Sum-rule bounds on the polarizability of Br₂

Br₂ has a bond of 2.32 Å along z. Ĥ is the Coulomb Hamiltonian of 10 electrons (60 more are frozen) in 10 orbitals: 8σg² 4πu⁴ 4πg⁴ of Hartree–Fock (RHF) in aug-cc-pVDZ, and the 5 virtual combinations spanning their coupled response to an electric field along z. Its rounded integrals define a finite-basis problem, not the continuum one. Energies are in Eh, with totals counted from E(RHF) = −5144.761 Eh. The Fock levels are 8σg −0.534, 4πu −0.504, 4πg −0.411, v₁ −0.011, v₂ 0.294 and v₃ 0.353. Percentages are uncertified weights of vectors in excitations i → a of the RHF determinant (only the largest are listed).

ψ is the lowest of 2584 ¹Ag states (in D₂h). An excited state n, at ω above it, has strength s = |⟨n|Z|ψ⟩|², where Z sums the electrons' coordinates. Bound α_zz = 2Σs/ω in atomic units, from the sums m_k = Σsωᵏ, which are expectation values in ψ, and a sharp floor under ω. Bounds are rounded outwards. Widths are taken from the printed bounds; other table entries, intermediate steps and diagnostics use unrounded values.

Z takes ψ into 2484 excited ¹B₁u states, as 56% 8σg → v₁, 37% 4πg → v₂ and 4.4% 4πu → v₃. The lowest (92% 8σg → v₁) has ω ≥ Δ = 0.364. Both ψ and Δ come from an untimed diagonalization, and are then verified. The sums are m₀ = 12.0719, m₁ = 5.25807, m₂ = 2.34590 and m₃ = 1.07757. Putting every ω at Δ gives Unsöld's α_zz ≤ 2m₀/Δ = 24.144/0.364 ≈ 66.4. The mean is a₁ = m₁/m₀ = 0.43556, so by convexity α_zz ≥ 24.144/0.43556 ≈ 55.4. With the variance b₁² = m₂/m₀ − a₁² ≈ 0.00461, the worst case is a 2×2 matrix with elements a₁, b₁ and a* that has one level at Δ. That needs a* = 0.364 + 0.00461/(0.43556 − 0.364) ≈ 0.4284, so α_zz ≤ 24.144/(0.43556 − 0.00461/0.4284) ≈ 56.9. From m₃ the true element is a₂ ≈ 0.5663, and 24.144/(0.43556 − 0.00461/0.5663) ≈ 56.48 is a lower bound again. In general the sums through m_2k fix k Lanczos steps, and α_zz = 2m₀/(a₁ − b₁²/(a₂ − b₂²/…)). As the derivatives of 1/ω alternate in sign, this is too low when cut off after a_k (Gauss), and too high when closed by the a* that puts a pole at Δ (Radau):
k | a_k | b_k | a* | α_zz ≥ | ≤ | width/middle
1 | 0.4356 | 0.06791 | 0.4284 | 55.4 | 56.9 | 2.7%
2 | 0.5663 | 0.3241 | 1.126 | 56.48 | 56.71 | 0.41%
3 | 1.365 | 0.5555 | 1.657 | 56.657 | 56.690 | 0.058%
4 | 2.085 | 0.7276 | 1.602 | 56.6814 | 56.6870 | 0.0099%

The 4 steps take 29 ms. At k = 2, Gauss puts the rounded strengths 10.22 at 0.407 and 1.85 at 0.595, and Radau 5.22 at 0.364, 6.84 at 0.489 and 0.01 at 1.275. The uncertified spectrum's main lines are 5.11 at 0.364 (92% 8σg → v₁), 6.73 at 0.483 (89% 4πg → v₂) and 0.155 at 0.540 (92% 4πu 4πg → v₁²). Radau's pole at Δ gives 51% of its bound, and the real level 49% of α_zz. The upper side has 6.7% of the unrounded slack. The oscillator strengths sum to 2m₁ = 10.5, against 10 active electrons, and Kirkwood's continuum formula 4m₀²/10 = 58.29 is no lower bound here: it exceeds the upper one.

For comparison, coupled Hartree–Fock with all electrons and all of aug-cc-pVDZ gives α_zz = 62.9 (uncertified). At a frequency ν < 0.364, 2/ω becomes 1/(ω − ν) + 1/(ω + ν). At k = 4, the ν² coefficient of α_zz lies in [332.61, 333.15], and α_zz(ν) in:
ν | k = 1 | k = 2 | k = 4
0.11 | [59.2, 61.3] | [60.67, 61.08] | [61.040, 61.056]
0.22 | [74.4, 81.1] | [78.2, 80.4] | [80.10, 80.24]
0.33 | [130, 222] | [156, 213] | [201.3, 210.9]

Changing Br–Br from 2.32 Å, with new orbitals:
Br–Br | Δ | m₀ | a₁ | b₁ | α_zz at k = 1 | at k = 4
2.00 Å | 0.407 | 11.84 | 0.4973 | 0.0309 | [47.62, 47.85] | [47.6966, 47.6973]
2.70 Å | 0.293 | 10.20 | 0.3460 | 0.106 | [58.9, 63.1] | [62.9462, 62.9517]
3.70 Å | 0.230 | 3.445 | 0.2916 | 0.141 | [23.6, 27.0] | [26.844, 26.855]

So α_zz is higher at 2.70 Å than at any other value shown.